Weighted cluster bounds for the t–J–V model on the tetramerized chain at n = 1/2

Spin-½ electrons move on an infinite one-dimensional lattice with sites A, B, C and D in each cell, and the operators c are projected so that no site is doubly occupied. Each cell's bonds, with the far end's cell offset in brackets, are of three types:
  α (in tetramers): A–B, C–D, with t = 1, V = 0.5, J = 0.4
  β (in tetramers): B–C, with t = 1, V = 0.5, J = 0.4
  γ (between tetramers): D–A(1), with t = 0.7, V = 0.35, J = 0.2
Each site has two bonds.

  H = Σ_bonds [−t T_ij + V n_i n_j + J(S_i·S_j − (1/4) n_i n_j)],

with T_ij = Σ_σ (c†_iσ c_jσ + h.c.), n_i = n_i↑ + n_i↓ and S_i the spin at i. There are n = 1/2 electrons per site, or 2 per cell, and e is the ground-state energy per site. How well do clusters of 2 to 10 sites bound e from below?

Bounds are rounded outwards (lower ones down, upper ones up). Unless stated otherwise, gaps and percentages come from the printed numbers.

Single bonds. First write H as a sum of two-site operators h.
  α, 2 per cell (1 = A, 2 = B): h = −T_12 + 0.4 S_1·S_2 + 0.4 n_1 n_2. With N = 0 to 2 electrons the lowest levels are 0, −1 and 0.1.
  β, 1 per cell (1 = B, 2 = C): the same h as α.
  γ, 1 per cell (1 = D, 2 = A): h = −0.7 T_12 + 0.2 S_1·S_2 + 0.3 n_1 n_2. The levels are 0, −0.7 and 0.15.
The minima add, so e ≥ [2 × (−1) − 1 − 0.7]/4 = −0.9250.

Upper bounds come from trial states. Uncorrelated sites, filled at random, have energy 0.09375. A Fermi sea with one fixed spin direction on each site (a net spin of 0.25 per site) gives e ≤ −0.53329. Matrix-product states of bond dimension 16 and 40 give e ≤ −0.56915 and −0.56929. A gap is the distance from a lower bound to −0.56929, relative to the energy 0.09375 + 0.56929 = 0.66304 gained over the uncorrelated sites.

Anderson's clusters. Averaging a ground state over the lattice's symmetries keeps its energy and gives equivalent terms equal means. The equivalent sites are A ~ D and B ~ C. So if a cluster operator h has the same total coefficient, for each type of term, as one cell of H − μ Σ n_i, then 4e − 2μ = ⟨h⟩, which is at least the lowest level λ of h over all sectors of particle number and Sᶻ. Each bound has its own best μ, and a cluster's means refer to a mixture of the lowest states of h with the right density. Several clusters (I, II, …) may share h, and then their λ add. In equal sharing, each of them counts once for every symmetric copy that it has per cell. The table gives the lower bound on e when each total is shared equally, and when the shares are optimized. Sites are named by position, so B1 is site B of cell 1.
row | sites | bonds | largest sector | equal weights | optimized | gap | seconds
(a) | A0 B0 C0; C0 D0 A1 | 1α 1β; 1α 1γ | 6 | −0.64644 | −0.64209 | 11% | <0.1
(b) | B0 C0 D0 A1 | 1α 1β 1γ | 12 | −0.64229 | −0.64209 | 11% | <0.1
(c) | A0 B0 C0 D0 A1 | 2α 1β 1γ | 30 | −0.60534 | −0.59694 | 4.2% | 0.1
(d) | B0 C0 D0 A1 B1 C1 | 2α 2β 1γ | 90 | −0.60036 | −0.59994 | 4.6% | 0.1
(e) | A0 B0 C0 D0 A1 B1 C1 | 3α 2β 1γ | 210 | −0.60007 | −0.58250 | 2.0% | 0.4
(f) | A0 B0 C0 D0 A1 B1 C1 D1 | 4α 2β 1γ | 560 | −0.60145 | −0.58248 | 2.0% | 0.4
(g) | A0 B0 C0 D0 A1 B1 C1 D1 A2 | 4α 2β 2γ | 1680 | −0.59025 | −0.57619 | 1.0% | 2
(h) | B0 C0 D0 A1 B1 C1 D1 A2 B2 C2 | 4α 3β 2γ | 4200 | −0.58695 | −0.57625 | 1.0% | 6
With equal weights (f) loses to some smaller cluster. Optimized, (e) with 7 sites beats every equal-weight row.

Number the sites as listed, from 1. Row (a) has bonds α 12, β 23 in I and α 12, γ 23 in II. Its optimized weights, at μ = 0.11, round to
  h on I = −1.14 T_12 − T_23 + 0.36 S_1·S_2 + 0.4 S_2·S_3 + 0.45 n_1 n_2 + 0.4 n_2 n_3 − 0.08 n_1 − 0.15 n_2 − 0.05 n_3.
  h on II = −0.86 T_12 − 0.7 T_23 + 0.44 S_1·S_2 + 0.2 S_2·S_3 + 0.35 n_1 n_2 + 0.3 n_2 n_3 − 0.07 n_2 − 0.07 n_3 − 0.02 n_1.
With 0, 1, 2, … electrons the lowest levels are about 0.00, −1.626, −1.621, 0.19 on I; 0.00, −1.164, −1.166, 0.14 on II. The proved minima give e ≥ [−1.62556 − 1.16600 + 0.11 × 2]/4 = −0.64289. A separate certificate, not shown, has less rounded coefficients, and its own minima over all particle numbers give −0.64209.

Row (b) has bonds α 23, β 12, γ 34. Its optimized weights, at μ = 0, round to
  h = −2 T_23 − T_12 − 0.7 T_34 + 0.8 S_2·S_3 + 0.4 S_1·S_2 + 0.2 S_3·S_4 + 0.8 n_2 n_3 + 0.4 n_1 n_2 + 0.3 n_3 n_4 − 0.04 n_3 + 0.04 n_4 + 0.06 n_1 − 0.06 n_2.
The levels are about 0.00, −2.36, −2.568, −2.05, 0.79. The proved minimum gives e ≥ −2.56837/4 ≥ −0.64210. A separate certificate with less rounded coefficients gives −0.64209.

Row (c) has bonds α 12 34, β 23, γ 45. Its optimized weights, at μ = 0.22, round to
  h = −0.58 T_12 − 1.42 T_34 − T_23 − 0.7 T_45 + 0.33 S_1·S_2 + 0.47 S_3·S_4 + 0.4 S_2·S_3 + 0.2 S_4·S_5 + 0.3 n_1 n_2 + 0.5 n_3 n_4 + 0.4 n_2 n_3 + 0.3 n_4 n_5 − 0.09 n_1 − 0.23 n_4 − 0.12 n_5 − 0.19 n_2 − 0.25 n_3.
The levels are about 0.00, −2.09, −2.828, −2.828, −2.17, −0.05. The proved minimum gives e ≥ [−2.82789 + 0.22 × 2]/4 ≥ −0.59698. A separate certificate with less rounded coefficients gives −0.59694.

Row (g) has bonds α 12 34 56 78, β 23 67, γ 45 89. In its certificate, at μ = 0.21, h is the sum over rows of the coefficient times the average of the operators.
operators | equal share | mean at equal shares (uncertified) | optimized coefficient, rounded
T_ij on α bonds, total −2:
  T_12 | 1/4 | 0.86 | −0.12
  T_34 | 1/4 | 0.79 | −0.58
  T_56 | 1/4 | 0.72 | −0.81
  T_78 | 1/4 | 0.64 | −0.49
T_ij on β bonds, total −1:
  T_23 | 1/2 | 0.48 | −0.33
  T_67 | 1/2 | 0.59 | −0.67
T_ij on γ bonds, total −0.7:
  T_45 | 1/2 | 0.44 | −0.54
  T_89 | 1/2 | 0.71 | −0.16
S_i·S_j on α bonds, total 0.8:
  S_1·S_2 | 1/4 | −0.05 | 0.02
  S_3·S_4 | 1/4 | −0.04 | 0.27
  S_5·S_6 | 1/4 | −0.05 | 0.37
  S_7·S_8 | 1/4 | −0.08 | 0.14
n_i n_j on α bonds, total 0.8:
  n_1 n_2 | 1/4 | 0.07 | 0.04
  n_3 n_4 | 1/4 | 0.08 | 0.23
  n_5 n_6 | 1/4 | 0.10 | 0.35
  n_7 n_8 | 1/4 | 0.13 | 0.18
S_i·S_j on β bonds, total 0.4:
  S_2·S_3 | 1/2 | −0.14 | 0.11
  S_6·S_7 | 1/2 | −0.10 | 0.29
n_i n_j on β bonds, total 0.4:
  n_2 n_3 | 1/2 | 0.19 | 0.13
  n_6 n_7 | 1/2 | 0.16 | 0.27
S_i·S_j on γ bonds, total 0.2:
  S_4·S_5 | 1/2 | −0.04 | 0.15
  S_8·S_9 | 1/2 | −0.06 | 0.05
n_i n_j on γ bonds, total 0.3:
  n_4 n_5 | 1/2 | 0.17 | 0.23
  n_8 n_9 | 1/2 | 0.12 | 0.07
n_i on A and D, total −0.42:
  n_1 | 1/5 | 0.52 | −0.02
  n_4 | 1/5 | 0.47 | −0.12
  n_5 | 1/5 | 0.48 | −0.16
  n_8 | 1/5 | 0.48 | −0.09
  n_9 | 1/5 | 0.53 | −0.03
n_i on B and C, total −0.42:
  n_2 | 1/4 | 0.50 | −0.06
  n_3 | 1/4 | 0.51 | −0.08
  n_6 | 1/4 | 0.50 | −0.15
  n_7 | 1/4 | 0.50 | −0.13
The levels are about 0.00, −1.34, −2.16, −2.59, −2.725, −2.724, −2.61, −2.18, −1.36, −0.004. The proved minimum gives e ≥ [−2.72531 + 0.21 × 2]/4 ≥ −0.57633. A separate certificate with less rounded coefficients gives −0.57619. Equal weights let ⟨T_89⟩ exceed ⟨T_45⟩ by 0.27, and the optimum brings both to about 0.49.

Reweighting (g) gains 0.01406, or 67% of its gap at equal weights. By the unrounded bounds of separate runs, reweighting only T_ij gives 88% of that gain, only n_i n_j gives 15%, only S_i·S_j gives 8% and only n_i gives 3%. Reweighting all but T_ij gives 64%, all but n_i n_j gives 97%, all but S_i·S_j gives 92% and all but n_i gives 98%.

The gap 0.00690 of (g) splits among the terms of H by the difference of their uncertified means:
term | coefficient per site | mean in the bound | in the best trial state | part of the gap
T_ij on α bonds | −0.5 | 0.76038 | 0.79879 | −0.01921
T_ij on β bonds | −0.25 | 0.54657 | 0.50418 | 0.01060
T_ij on γ bonds | −0.175 | 0.48661 | 0.40131 | 0.01493
S_i·S_j on α bonds | 0.2 | −0.05512 | −0.04643 | 0.00174
n_i n_j on α bonds | 0.2 | 0.10139 | 0.08724 | −0.00283
S_i·S_j on β bonds | 0.1 | −0.11211 | −0.13600 | −0.00239
n_i n_j on β bonds | 0.1 | 0.17622 | 0.19288 | 0.00167
S_i·S_j on γ bonds | 0.05 | −0.06254 | −0.03555 | 0.00135
n_i n_j on γ bonds | 0.075 | 0.17693 | 0.19061 | 0.00103
These approximate parts add up to 0.00689.

Result: −0.57619 ≤ e ≤ −0.56929, a gap of 1.0%. The lower bound comes from the separate certificate for row (g). The best mean-field energy found, −0.53329, is too high by 0.03600 to 0.04290.